A ±J spin glass on the honeycomb lattice, repeating every 24 sites

The infinite honeycomb lattice consists of the integer points (x, y) with x − y not divisible by 3, with metric R² = x² + xy + y². Spins σ = ±1 have H = −Σ J σσ′, with bonds on the pairs at R² = 1. The couplings have periods (4,4) and (−3,6). A cell's sites are a (1,0), b (0,1), c (2,1), d (0,2), e (1,2), f (3,2), g (−1,3), h (1,3), i (2,3), j (4,3), k (−1,4), l (0,4), m (2,4), n (3,4), o (−2,5), p (0,5), q (1,5), r (3,5), s (−1,6), t (1,6), u (2,6), v (0,7), w (2,7), x (1,8). Two letters name a bond, which may cross into the next cell. Unless listed, J = 1.

Sample 1: J = −1 on ab, as, bd, cv, dg, im, jo, wx.
Sample 2: J = −1 on br, gk, hl, kl, nr, tv, wx.
Sample 3: J = −1 on de, eh, gk, mn, qt.
Sample 4: J = −1 on bd, ce, dg, gw, hi, hl, jn, mq, pq, qt, ru, uw.

Bound each sample's ground-state energy per cell, E₀, over all configurations of the infinite lattice.

Per cell, E = −S + 2W, where S is the sum of the strengths |J|, and W is that sum over the broken (positive) terms. A loop with a negative product of J is frustrated: it must break a bond. If such loops are weighted so that those through each term add to at most its strength, their total weight is at most W. Those tried here repeat no letter, and loops must close in the infinite lattice.

Sample 1 has S = 36. Its shortest candidates have 6 terms (abdecs, aoklps, cehifv, cspqtv, dehlkg, fimnjx, fvtuwx, himqpl), and the best weights give W ≥ 4.
The certificate puts weight 1/2 on aoklps, abdecs, cspqtv, cehifv, dehlkg, fvtuwx, fimnjx, himqpl. So E₀ ≥ −36 + 2·4 = −28.
Setting σ = +1 only on a, d, s, x, and reversing all spins with each step of (−3,6), breaks de, fv, im, ps, so W = 4 and E₀ = −28. A ground state can break terms with spare strength only at zero density, and here these are ab, ao, bd, br, dg, gk, gw, jn, jo, jx, ko, mn, mq, nr, qt, ru, tu, uw, wx.

Sample 2 has S = 36. Its shortest candidates have 6 terms (aoklps, bdgwur, cspqtv, dehlkg, himqpl, mnrutq), and the best weights give W ≥ 3.
The certificate puts weight 1/2 on aoklps, bdgwur, cspqtv, dehlkg, himqpl, mnrutq. So E₀ ≥ −36 + 2·3 = −30.
Setting σ = +1 only on g, l, r, t, u, w breaks dg, lp, qt, so W = 3 and E₀ = −30.

Sample 3 has S = 36. Its shortest candidates have 6 terms (abdecs, cehifv, cspqtv, dehlkg, fimnjx, gkojxw), and the best weights give W ≥ 3.
The certificate puts weight 1 on cspqtv, dehlkg, fimnjx. So E₀ ≥ −36 + 2·3 = −30.
Setting σ = −1 only on a, b, d, g, j, n, r, t, u, v, w, x, and reversing all spins with each step of (−3,6), breaks cs, eh, jx, so W = 3 and E₀ = −30. Strength is spare on ab, ao, as, bd, br, ce, fv, gw, hi, jo, ko, lp, mq, nr, ru, tu, uw, wx.

Sample 4 has S = 36. Its shortest candidates have 6 terms (abrnjo, bdgwur, fimnjx, fvtuwx, gkojxw, mnrutq), and the best weights give W ≥ 3.
The certificate puts weight 1/2 on abrnjo, bdgwur, fvtuwx, fimnjx, gkojxw, mnrutq. So E₀ ≥ −36 + 2·3 = −30.
Setting σ = +1 only on d, e, h, n, q, r, w breaks br, mn, wx, so W = 3 and E₀ = −30. Strength is spare on ab, ao, as, bd, ce, cs, cv, de, dg, eh, fi, fv, gk, hi, hl, im, kl, ko, lp, mq, pq, ps, qt, tv.

All this took 0.3 s.